Ising triangular-lattice fragment of six spins with a mode that stretches one bond and shortens another

With Pauli matrices X, Y, Z, and no cut-off on the quanta, whose energy is the unit,
H = h + a†a + gV(a + a†), g = 0.5,
h = 0.5(X₁ + X₂ + X₃ + X₄ + X₅ + X₆) − 0.25(Z₁Z₂ + Z₂Z₃ + Z₂Z₆ + Z₃Z₄ + Z₃Z₅ + Z₄Z₅),
V = Z₃Z₅ − Z₄Z₅.
Enclose the lowest energy E.

Bounds are rounded outwards (lower ones down, upper ones up). Gaps come from the printed numbers.

h has the lowest level −3.2145. With |A|² = A†A, dropping |a + gV|² leaves h − 0.25V² ≥ −3.670, where
V² = 2 − 2Z₃Z₄.
The bound ignores the commutators
C = [h, V] = −i(Y₃Z₅ + Z₃Y₅ − Y₄Z₅ − Z₄Y₅),
D = [V, C] = −2(X₃ + X₄) − 4X₅ + 4Z₃Z₄X₅,
C†C = 4 − 2(Y₃Y₄ + Z₃Z₄ − X₃X₅ − X₄X₅).

Eigenstates have ⟨[H, Va]⟩ = ⟨(C − V)a − gV²⟩ = 0. Adding cg times this and its adjoint turns the square into |a + g(1 − c)V − gcC|², and leaves h − g²[(1 + c²)V² − c(1 − c)D + c²C†C]. Its lowest level, a lower bound on E for any c, is at least −3.507 at c = 0.1, −3.462 at 0.15, −3.440 at 0.2, −3.441 at 0.25 and −3.463 at 0.3 (near the best of eleven values tried, 20 ms in all). For c = 0.2 the operator is
h − 0.26V² + 0.04D − 0.01C†C = −0.56 + 0.5(X₁ + X₂ + X₆) + 0.42(X₃ + X₄) + 0.34X₅ − 0.25(Z₁Z₂ + Z₂Z₃ + Z₂Z₆ + Z₃Z₅ + Z₄Z₅) + 0.02(Y₃Y₄ − X₃X₅ − X₄X₅) + 0.29Z₃Z₄ + 0.16Z₃Z₄X₅.

The adiabatic bound works with the coordinate q = (a + a†)/2 instead. The zero-point energy of an oscillator of frequency κ gives a†a ≥ (1 − κ²)q² − (1 − κ)/2, and what is left can be minimized at each q. The lowest level of h + qV is concave in q, so it lies above its chords, and its slope is at most 2 in size. At q = −1.2, −1, …, 1.2 it is at least −4.18, −3.884, −3.634, −3.442, −3.312, −3.239, −3.215, −3.236, −3.307, −3.435, −3.627, −3.878, −4.175. With κ = 0.55 the worst piece is −3.215 + 0.12q + 0.6975q² − 0.225, at q ≈ −0.086, so E ≥ −3.446. A finer and wider grid gives −3.440 at κ = 0.55, and a coherent state at q = 0 gives E ≤ −3.214.

Ritz gives −3.319 with 1 quantum, −3.3448 with 2 and −3.35306 with 4. From below, E ≥ x if every 64×64 pivot Fₙ = h + n − x − (n + 1)g²VFₙ₊₁⁻¹V is positive, where a completed square shows Fₙ ≥ n/2 for large n. With that and Ritz at 17 quanta, E is in [−3.3533736, −3.3533735] (70 ms). Relative to the shift from h's level (≈ 0.139) the gaps are 228% (square), 62% (commutator) and 62% (adiabatic).

uncertified means | h | V² | D | C†C
lowest level at c = 0 | −3.08 | 2.35 | 8.48 | 7.73
at c = 0.2 | −3.14 | 2.06 | 7.93 | 7.71
Ritz state, with ⟨a†a⟩ ≈ 0.10 | −3.05 | 1.85 | 6.31 | 7.58

As g varies, with the lower bounds on the left:
g | square | commutator (c) | adiabatic (κ) | E | coherent state
0.125 | −3.236 | −3.226 (0.2) | −3.230 (0.97) | [−3.221, −3.220] | −3.214
0.25 | −3.304 | −3.260 (0.2) | −3.265 (0.9) | [−3.241, −3.240] | −3.214
0.375 | −3.438 | −3.325 (0.2) | −3.340 (0.75) | [−3.281, −3.280] | −3.214
0.5 | −3.670 | −3.440 (0.2) | −3.440 (0.55) | [−3.354, −3.353] | −3.214
0.75 | −4.571 | −4.020 (0.15) | −4.284 (0.1) | [−3.896, −3.895] | −3.813
1 | −6.132 | −5.712 (0.05) | −5.956 (0.05) | [−5.480, −5.479] | −5.470